Bounds on the energy as O1–N changes

Example 1: nitric acid, in STO-3G

Nitric acid (HNO₃, SMILES O[N+](=O)[O-], with its heavy atoms numbered from the left). Its nuclei are fixed at these points, in Å:
O1 0.496 −1.133 0
N −0.032 0.154 0
O3 −1.216 0.216 0
O4 0.775 1.008 0
H −0.212 −1.8 0
We keep 24 electrons in 17 localized RHF/STO-3G orbitals, and freeze 8 core electrons. They are 12 filled and 5 empty valence. We vary O1–N, and find the orbitals anew at each point.

At each point H is the Hamiltonian in those orbitals, defined by its integrals rounded to doubles, and E₀ is its lowest singlet energy, in this finite basis and not the continuum. Energies are in millihartree, measured from −275.63180 hartree. Hartree–Fock means the solution that our iterations reach, which need not be the lowest. Bounds are proved, rounding errors included, and other numbers are only computed. The bounds are rounded outwards, and the windows between them come from the printed numbers. A solve can stop short of its optimum, usually by under 0.1 millihartree, so two solves of the same program can differ slightly.

A lower bound L comes from a semidefinite program that writes H − L as a sum of squares, plus terms that vanish at this electron number and spin. The P, Q and G conditions supply the squares O†O in which O is a sum of terms a_p a_q (P), of terms a†_p a†_q (Q), or of terms a†_p a_q and a constant (G). The T2′ condition supplies (C + u)†(C + u) + (C + v)(C + v)†, whose three-body parts cancel. Here C is a sum of cubic terms a†_p a_q a_r, and u and v are sums of single annihilators. The T1 condition supplies C†C + CC† with C a sum of terms a_p a_q a_r. For a singlet, T1 and T2′ each split by the spin of C, into a doublet and a quartet part. The quartet part of T2′ has no u or v, so it is plain T2. The dual program minimizes the energy over one- and two-electron density matrices that give the vanishing terms a zero mean and no allowed square a negative one. No real state need have these relaxed density matrices. A square's mean is a quadratic form in its coefficients, so each condition says that this form's matrix has no negative eigenvalue. To write it, we normal-order the terms with respect to Hartree–Fock, and count distinct products of spin-orbital operators as orthonormal.

In the tables of lower bounds, each row adds its own conditions to P, Q and G. T2′ there means its doublet part. Some rows restrict the index triples pqr of C, but not u and v. Occupied means filled in Hartree–Fock. Before the bound comes the lowest eigenvalue of the added matrix at the relaxed density matrices of P, Q and G (in the last row, of T1 and the T2 quartet at those of T2′), in thousandths. A negative eigenvalue is a violation, and any above −0.05 is shown as 0.

Upper bounds come from selected-CI trial states of up to about a million determinants. For each state we try two or more choices of orbitals and starting point, suggested by a rough solve with the whole T2′ doublet, and keep the most promising. The number in brackets after each upper bound is the state's second-order perturbation correction, which estimates how far the bound is from the truth, unless the search has missed a lower state. Where a second-order correction has too many terms to sum, we estimate it from a random sample of them. After the rough solve, each solve starts near the trial state's density matrices or from an earlier solution, so a relaxed value that hardly affects the lower bound can stay too close to the trial state's.

To gauge the correlation, we look at some of the strongest pair excitations, which move both electrons of a filled orbital i to an empty one a. Each couples to Hartree–Fock by K = (ia|ia) and lies Δ above it, so mixing in that one alone changes the energy by Δ/2 − √(Δ²/4 + K²). We also test some standard approximations, for the same H, against the bounds, and round them towards the bounds. The Hartree–Fock and coupled-cluster equations have several solutions, and we give the ones that our iterations reach. Our Hartree–Fock solution need not be the lowest, and the approximations' errors depend on it. A leading U means that the method starts from unrestricted Hartree–Fock. Such a method mixes spins, so it may describe a lower state of another spin. We seek an unrestricted Hartree–Fock solution from ten random starts, go on with the most promising, and give it wherever it converges to more than 0.1 below the restricted one. We discard a search that doesn't converge, even if it has already gone far lower.

At 1.39 Å.
Hartree–Fock gives 0.0, and unrestricted −27.9 with ⟨S²⟩ = 0.66.
Pair excitations: πz(N–O4) → πz*(O3–N–O4) has K = 161 and Δ = 946, which give −26.6; πz(N–O3) → πz*(O3–N–O4) has K = 160 and Δ = 933, which give −26.7.
Approximations: MP2 −218.6, CCSD −238.9, CCSD(T) −254.1, UMP2 −170.2, UCCSD −240.5, UCCSD(T) −250.8.
The trial state has the natural occupations …, 1.95, 1.87, 0.17, 0.07, …, and gives E₀ ≤ −256.2 (−0.05).
conditions | T2′ triples | lowest eigenvalue | E₀ ≥ | window
P, Q and G alone | 0 | – | −307.7 | 51.5
T2′ with a repeated index | 833 | −10.7 | −299.5 | 43.3
T2′ with p empty and q and r occupied, or the reverse | 1020 | −13.6 | −295.1 | 38.9
T2′ with q or r occupied | 4488 | −23.6 | −266.8 | 10.6
T2′ in full | 4913 | −31.3 | −259.5 | 3.3
T2′, T1 and the T2 quartet | – | 0 | −259.5 | 3.3
Too high: MP2 by at least 37.6, CCSD by at least 17.3, CCSD(T) by at least 2.1, UMP2 by at least 86.0, UCCSD by at least 15.7 and UCCSD(T) by at least 5.4.

At 1.65 Å, where the nuclei that differ from the full geometry above are at O1 0.594 −1.372 0; H −0.114 −2.04 0.
Hartree–Fock gives 24.8, and unrestricted −5.3 with ⟨S²⟩ = 0.87.
Pair excitations: σ(O1–N) → σ*(O1–N) has K = 193 and Δ = 1294, which give −28.2; πz(N–O4) → πz*(O3–N–O4) has K = 163 and Δ = 938, which give −27.5.
Approximations: MP2 −221.8, CCSD −244.7, CCSD(T) −265.9, UMP2 −158.8, UCCSD −246.2, UCCSD(T) −260.2.
The trial state has the natural occupations …, 1.87, 1.87, 0.17, 0.16, …, and gives E₀ ≤ −268.6 (−0.05).
conditions | T2′ triples | lowest eigenvalue | E₀ ≥ | window
P, Q and G alone | 0 | – | −321.6 | 53.0
T2′ with a repeated index | 833 | −9.2 | −315.1 | 46.5
T2′ with p empty and q and r occupied, or the reverse | 1020 | −10.7 | −312.5 | 43.9
T2′ with q or r occupied | 4488 | −23.2 | −280.7 | 12.1
T2′ in full | 4913 | −32.7 | −272.6 | 4.0
T2′, T1 and the T2 quartet | – | 0 | −272.6 | 4.0
Too high: MP2 by at least 46.8, CCSD by at least 23.9, CCSD(T) by at least 2.7, UMP2 by at least 109.8, UCCSD by at least 22.4 and UCCSD(T) by at least 8.4.

At 1.95 Å, where the nuclei that differ from the full geometry above are at O1 0.708 −1.65 0; H 0 −2.317 0.
Hartree–Fock gives 97.3, and unrestricted 0.7 with ⟨S²⟩ = 1.38.
Pair excitations: σ(O1–N) → σ*(O1–N) has K = 183 and Δ = 1068, which give −30.5; πz(N–O4) → πz*(O3–N–O4) has K = 162 and Δ = 951, which give −26.8.
Approximations: MP2 −188.3, CCSD −217.3, CCSD(T) −251.0, UMP2 −149.1, UCCSD −220.2, UCCSD(T) −235.2.
The trial state has the natural occupations …, 1.88, 1.66, 0.39, 0.17, …, and gives E₀ ≤ −251.7 (−0.02).
conditions | T2′ triples | lowest eigenvalue | E₀ ≥ | window
P, Q and G alone | 0 | – | −305.0 | 53.3
T2′ with a repeated index | 833 | −8.0 | −300.0 | 48.3
T2′ with p empty and q and r occupied, or the reverse | 1020 | −9.8 | −298.0 | 46.3
T2′ with q or r occupied | 4488 | −24.0 | −264.7 | 13.0
T2′ in full | 4913 | −34.3 | −255.8 | 4.1
T2′, T1 and the T2 quartet | – | 0 | −255.8 | 4.1
Too high: MP2 by at least 63.4, CCSD by at least 34.4, CCSD(T) by at least 0.7, UMP2 by at least 102.6, UCCSD by at least 31.5 and UCCSD(T) by at least 16.5.

At 2.35 Å, where the nuclei that differ from the full geometry above are at O1 0.859 −2.02 0; H 0.151 −2.687 0.
Hartree–Fock gives 183.4, and unrestricted −7.2 with ⟨S²⟩ = 1.43.
Pair excitations: πz(N–O4) → πz*(O3–N–O4) has K = 159 and Δ = 971, which give −25.4; πz(N–O3) → πz*(O3–N–O4) has K = 157 and Δ = 969, which give −24.8.
Approximations: MP2 −162.4, CCSD −193.7, CCSD(T) −249.5, UMP2 −157.7, UCCSD −217.1, UCCSD(T) −228.6.
The trial state has the natural occupations …, 1.88, 1.34, 0.72, 0.16, …, and gives E₀ ≤ −240.5 (0.00).
conditions | T2′ triples | lowest eigenvalue | E₀ ≥ | window
P, Q and G alone | 0 | – | −291.2 | 50.7
T2′ with a repeated index | 833 | −8.4 | −286.6 | 46.1
T2′ with p empty and q and r occupied, or the reverse | 1020 | −8.8 | −285.6 | 45.1
T2′ with q or r occupied | 4488 | −28.3 | −253.0 | 12.5
T2′ in full | 4913 | −41.8 | −244.3 | 3.8
T2′, T1 and the T2 quartet | – | 0 | −244.3 | 3.8
Too low: CCSD(T) by at least 5.2. Too high: MP2 by at least 78.1, CCSD by at least 46.8, UMP2 by at least 82.8, UCCSD by at least 23.4 and UCCSD(T) by at least 11.9.

At 2.80 Å, where the nuclei that differ from the full geometry above are at O1 1.03 −2.437 0; H 0.322 −3.104 0.
Hartree–Fock gives 245.0, and unrestricted −9.3 with ⟨S²⟩ = 1.42.
Pair excitations: πz(N–O4) → πz*(O3–N–O4) has K = 158 and Δ = 986, which give −24.7; πz(N–O3) → πz*(O3–N–O4) has K = 155 and Δ = 986, which give −23.8.
Approximations: MP2 −174.3, CCSD −182.8, CCSD(T) −260.1, UMP2 −156.1, UCCSD −217.8, UCCSD(T) −229.0.
The trial state has the natural occupations …, 1.88, 1.14, 0.92, 0.16, …, and gives E₀ ≤ −236.9 (0.00).
conditions | T2′ triples | lowest eigenvalue | E₀ ≥ | window
P, Q and G alone | 0 | – | −285.9 | 49.0
T2′ with a repeated index | 833 | −8.4 | −281.2 | 44.3
T2′ with p empty and q and r occupied, or the reverse | 1020 | −8.1 | −281.5 | 44.6
T2′ with q or r occupied | 4488 | −25.8 | −249.5 | 12.6
T2′ in full | 4913 | −39.1 | −240.5 | 3.6
T2′, T1 and the T2 quartet | – | −0.1 | −240.5 | 3.6
Too low: CCSD(T) by at least 19.6. Too high: MP2 by at least 62.6, CCSD by at least 54.1, UMP2 by at least 80.8, UCCSD by at least 19.1 and UCCSD(T) by at least 7.9.

At 3.40 Å, where the nuclei that differ from the full geometry above are at O1 1.257 −2.992 0; H 0.549 −3.659 0.
Hartree–Fock gives 283.0, and unrestricted −9.3 with ⟨S²⟩ = 1.42.
Pair excitations: πz(N–O4) → πz*(O3–N–O4) has K = 157 and Δ = 994, which give −24.2; πz(N–O3) → πz*(O3–N–O4) has K = 154 and Δ = 995, which give −23.3.
Approximations: MP2 −228.6, CCSD −178.6, CCSD(T) −271.2, UMP2 −155.4, UCCSD −217.6, UCCSD(T) −228.8.
The trial state has the natural occupations …, 1.88, 1.06, 0.99, 0.16, …, and gives E₀ ≤ −236.1 (0.00).
conditions | T2′ triples | lowest eigenvalue | E₀ ≥ | window
P, Q and G alone | 0 | – | −284.5 | 48.4
T2′ with a repeated index | 833 | −8.5 | −279.7 | 43.6
T2′ with p empty and q and r occupied, or the reverse | 1020 | −8.1 | −280.9 | 44.8
T2′ with q or r occupied | 4488 | −24.8 | −248.8 | 12.7
T2′ in full | 4913 | −39.0 | −239.7 | 3.6
T2′, T1 and the T2 quartet | – | −0.4 | −239.7 | 3.6
Too low: CCSD(T) by at least 31.5. Too high: MP2 by at least 7.5, CCSD by at least 57.5, UMP2 by at least 80.7, UCCSD by at least 18.5 and UCCSD(T) by at least 7.3.

The best bounds put the energy relative to 1.39 Å in these intervals.
point | at least | at most
1.65 Å | −16.4 | −9.1
1.95 Å | 0.4 | 7.8
2.35 Å | 11.9 | 19.0
2.80 Å | 15.7 | 22.6
3.40 Å | 16.5 | 23.4
They prove that 1.65 Å is the lowest of these points.

Example 2: nitrous acid, in 6-31G

The definitions and methods carry over from above, with every symbol now referring to this example.

Nitrous acid (HNO₂, SMILES ON=O, with its heavy atoms numbered from the left). Its nuclei are fixed at these points, in Å:
O1 −0.062 −1.063 0
N 0.503 0.141 0
O3 −0.247 1.07 0
H −1.048 −1.043 0
We keep 18 electrons in 26 localized RHF/6-31G orbitals, and freeze 6 core electrons. They are 9 filled, 4 empty valence and 13 outer. We vary O1–N, and find the orbitals anew at each point.

Energies are in millihartree, measured from −204.51912 hartree.

In the tables of lower bounds, each row adds its own conditions to P, Q and G. Occupied means filled in Hartree–Fock, and outer orbitals are the empty ones beyond the valence shells. Before the bound comes the lowest eigenvalue of the added matrix at the relaxed density matrices of P, Q and G, in thousandths. The charge is the net charge of N and O3, from intrinsic atomic orbitals (built on a minimal ANO-RCC basis), with each outer orbital counted on its own atom.

Our Hartree–Fock solution need not be the lowest, and the approximations' errors depend on it.

At 1.33 Å.
Hartree–Fock gives 0.0, and unrestricted −1.1 with ⟨S²⟩ = 0.18.
Pair excitations: πz(N–O3) → πz*(N–O3) has K = 177 and Δ = 824, which give −36.4; σ(O1–N) → σ*(O1–N) has K = 203 and Δ = 2118, which give −19.3.
Approximations: MP2 −375.9, CCSD −374.9, CCSD(T) −388.1, UMP2 −357.3, UCCSD −375.0, UCCSD(T) −387.4.
The trial state has the natural occupations …, 1.95, 1.91, 0.11, 0.05, … and the charge 0.02, and gives E₀ ≤ −385.2 (−5.8).
conditions | T2′ triples | lowest eigenvalue | E₀ ≥ | window | relaxed charge
P, Q and G alone | 0 | – | −493.2 | 108.0 | 0.01
T1 | – | −11.8 | −462.2 | 77.0 | 0.01
T2 quartet | – | −10.7 | −459.1 | 73.9 | 0.01
T2′ with at least two indices occupied | 4860 | −28.2 | −444.1 | 58.9 | 0.01
T2′ with at most one outer index | 8788 | −33.6 | −411.4 | 26.2 | 0.01
T2′ in full | 17576 | −35.9 | −394.5 | 9.3 | 0.02
Too high: MP2 by at least 9.3, CCSD by at least 10.3, UMP2 by at least 27.9 and UCCSD by at least 10.2. Between the bounds or within 0.1 of them: CCSD(T) and UCCSD(T).

At 1.55 Å, where the nuclei that differ from the full geometry above are at N 0.596 0.341 0; O3 −0.154 1.27 0.
Hartree–Fock gives 13.3, and unrestricted 10.4 with ⟨S²⟩ = 0.26.
Pair excitations: πz(N–O3) → πz*(N–O3) has K = 187 and Δ = 778, which give −42.6; σ(O1–N) → σ*(O1–N) has K = 199 and Δ = 1302, which give −29.7.
Approximations: MP2 −386.4, CCSD −382.0, CCSD(T) −398.5, UMP2 −355.6, UCCSD −382.4, UCCSD(T) −397.6.
The trial state has the natural occupations …, 1.92, 1.91, 0.12, 0.10, … and the charge 0.11, and gives E₀ ≤ −396.5 (−5.6).
conditions | T2′ triples | lowest eigenvalue | E₀ ≥ | window | relaxed charge
P, Q and G alone | 0 | – | −507.6 | 111.1 | 0.08
T1 | – | −14.2 | −477.0 | 80.5 | 0.09
T2 quartet | – | −13.2 | −473.9 | 77.4 | 0.09
T2′ with at least two indices occupied | 4860 | −32.5 | −462.1 | 65.6 | 0.08
T2′ with at most one outer index | 8788 | −40.8 | −425.2 | 28.7 | 0.10
T2′ in full | 17576 | −43.1 | −407.2 | 10.7 | 0.10
Too high: MP2 by at least 10.1, CCSD by at least 14.5, UMP2 by at least 40.9 and UCCSD by at least 14.1. Between the bounds or within 0.1 of them: CCSD(T) and UCCSD(T).

At 1.85 Å, where the nuclei that differ from the full geometry above are at N 0.724 0.612 0; O3 −0.026 1.541 0.
Hartree–Fock gives 56.0, and unrestricted 9.5 with ⟨S²⟩ = 1.03.
Pair excitations: σ(O1–N) → σ*(O1–N) has K = 195 and Δ = 755, which give −47.4; πz(N–O3) → πz*(N–O3) has K = 190 and Δ = 766, which give −44.5.
Approximations: MP2 −374.6, CCSD −363.3, CCSD(T) −385.0, UMP2 −298.1, UCCSD −363.7, UCCSD(T) −381.2.
The trial state has the natural occupations …, 1.91, 1.83, 0.20, 0.13, … and the charge 0.16, and gives E₀ ≤ −385.3 (−5.9).
conditions | T2′ triples | lowest eigenvalue | E₀ ≥ | window | relaxed charge
P, Q and G alone | 0 | – | −501.6 | 116.3 | 0.13
T1 | – | −16.5 | −470.2 | 84.9 | 0.12
T2 quartet | – | −16.0 | −467.5 | 82.2 | 0.13
T2′ with at least two indices occupied | 4860 | −31.5 | −460.8 | 75.5 | 0.12
T2′ with at most one outer index | 8788 | −45.4 | −419.0 | 33.7 | 0.15
T2′ in full | 17576 | −49.1 | −397.8 | 12.5 | 0.15
Too high: MP2 by at least 10.7, CCSD by at least 22.0, CCSD(T) by at least 0.3, UMP2 by at least 87.2, UCCSD by at least 21.6 and UCCSD(T) by at least 4.1.

At 2.20 Å, where the nuclei that differ from the full geometry above are at N 0.872 0.928 0; O3 0.122 1.858 0.
Hartree–Fock gives 109.7, and unrestricted −7.8 with ⟨S²⟩ = 1.23.
Pair excitations: σ(O1–N) → σ*(O1–N–O3) has K = 198 and Δ = 464, which give −73.0; πz(N–O3) → πz*(N–O3) has K = 190 and Δ = 774, which give −44.1.
Approximations: MP2 −354.2, CCSD −335.9, CCSD(T) −366.3, UMP2 −300.4, UCCSD −345.9, UCCSD(T) −356.7.
The trial state has the natural occupations …, 1.91, 1.64, 0.39, 0.14, … and the charge 0.12, and gives E₀ ≤ −365.9 (−5.6).
conditions | T2′ triples | lowest eigenvalue | E₀ ≥ | window | relaxed charge
P, Q and G alone | 0 | – | −486.1 | 120.2 | 0.11
T1 | – | −19.5 | −454.3 | 88.4 | 0.08
T2 quartet | – | −18.6 | −453.2 | 87.3 | 0.10
T2′ with at least two indices occupied | 4860 | −26.5 | −451.3 | 85.4 | 0.11
T2′ with at most one outer index | 8788 | −48.3 | −405.1 | 39.2 | 0.13
T2′ in full | 17576 | −54.6 | −381.6 | 15.7 | 0.13
Too high: MP2 by at least 11.7, CCSD by at least 30.0, UMP2 by at least 65.5, UCCSD by at least 20.0 and UCCSD(T) by at least 9.2. Between the bounds or within 0.1 of them: CCSD(T).

At 2.65 Å, where the nuclei that differ from the full geometry above are at N 1.063 1.336 0; O3 0.313 2.265 0.
Hartree–Fock gives 164.8, and unrestricted −15.5 with ⟨S²⟩ = 1.29.
Pair excitations: σ(O1–N) → σ*(O1–N–O3) has K = 208 and Δ = 299, which give −106.7; πz(N–O3) → πz*(N–O3) has K = 188 and Δ = 791, which give −42.4.
Approximations: MP2 −341.4, CCSD −315.5, CCSD(T) −365.8, UMP2 −304.3, UCCSD −344.6, UCCSD(T) −352.2.
The trial state has the natural occupations …, 1.91, 1.33, 0.68, 0.10, … and the charge 0.03, and gives E₀ ≤ −354.8 (−3.6).
conditions | T2′ triples | lowest eigenvalue | E₀ ≥ | window | relaxed charge
P, Q and G alone | 0 | – | −472.8 | 118.0 | 0.08
T1 | – | −22.0 | −442.0 | 87.2 | 0.04
T2 quartet | – | −20.1 | −442.4 | 87.6 | 0.08
T2′ with at least two indices occupied | 4860 | −22.0 | −443.3 | 88.5 | 0.09
T2′ with at most one outer index | 8788 | −51.6 | −395.2 | 40.4 | 0.11
T2′ in full | 17576 | −59.2 | −372.5 | 17.7 | 0.10
Too high: MP2 by at least 13.4, CCSD by at least 39.3, UMP2 by at least 50.5, UCCSD by at least 10.2 and UCCSD(T) by at least 2.6. Between the bounds or within 0.1 of them: CCSD(T).

At 3.20 Å, where the nuclei that differ from the full geometry above are at N 1.296 1.834 0; O3 0.547 2.763 0.
Hartree–Fock gives 209.8, and unrestricted −17.3 with ⟨S²⟩ = 1.30.
Pair excitations: σ(O1–N) → σ*(O1–N–O3) has K = 223 and Δ = 217, which give −139.5; πz(N–O3) → πz*(N–O3) has K = 185 and Δ = 808, which give −40.3.
Approximations: MP2 −353.4, CCSD −306.1, CCSD(T) −381.5, UMP2 −305.1, UCCSD −344.9, UCCSD(T) −352.1.
The trial state has the natural occupations …, 1.91, 1.14, 0.88, 0.10, … and the charge 0.00, and gives E₀ ≤ −352.6 (−2.9).
conditions | T2′ triples | lowest eigenvalue | E₀ ≥ | window | relaxed charge
P, Q and G alone | 0 | – | −465.5 | 112.9 | 0.07
T1 | – | −22.5 | −435.9 | 83.3 | 0.02
T2 quartet | – | −19.5 | −436.8 | 84.2 | 0.06
T2′ with at least two indices occupied | 4860 | −20.6 | −439.2 | 86.6 | 0.08
T2′ with at most one outer index | 8788 | −50.1 | −390.9 | 38.3 | 0.09
T2′ in full | 17576 | −57.8 | −369.3 | 16.7 | 0.08
Too low: CCSD(T) by at least 12.2. Too high: CCSD by at least 46.5, UMP2 by at least 47.5, UCCSD by at least 7.7 and UCCSD(T) by at least 0.5. Between the bounds or within 0.1 of them: MP2.

The best bounds put the energy relative to 1.33 Å in these intervals.
point | at least | at most
1.55 Å | −22.0 | −2.0
1.85 Å | −12.6 | 9.2
2.20 Å | 3.6 | 28.6
2.65 Å | 12.7 | 39.7
3.20 Å | 15.9 | 41.9
They prove that the lowest of these points is 1.55 Å or 1.85 Å, but don't decide which.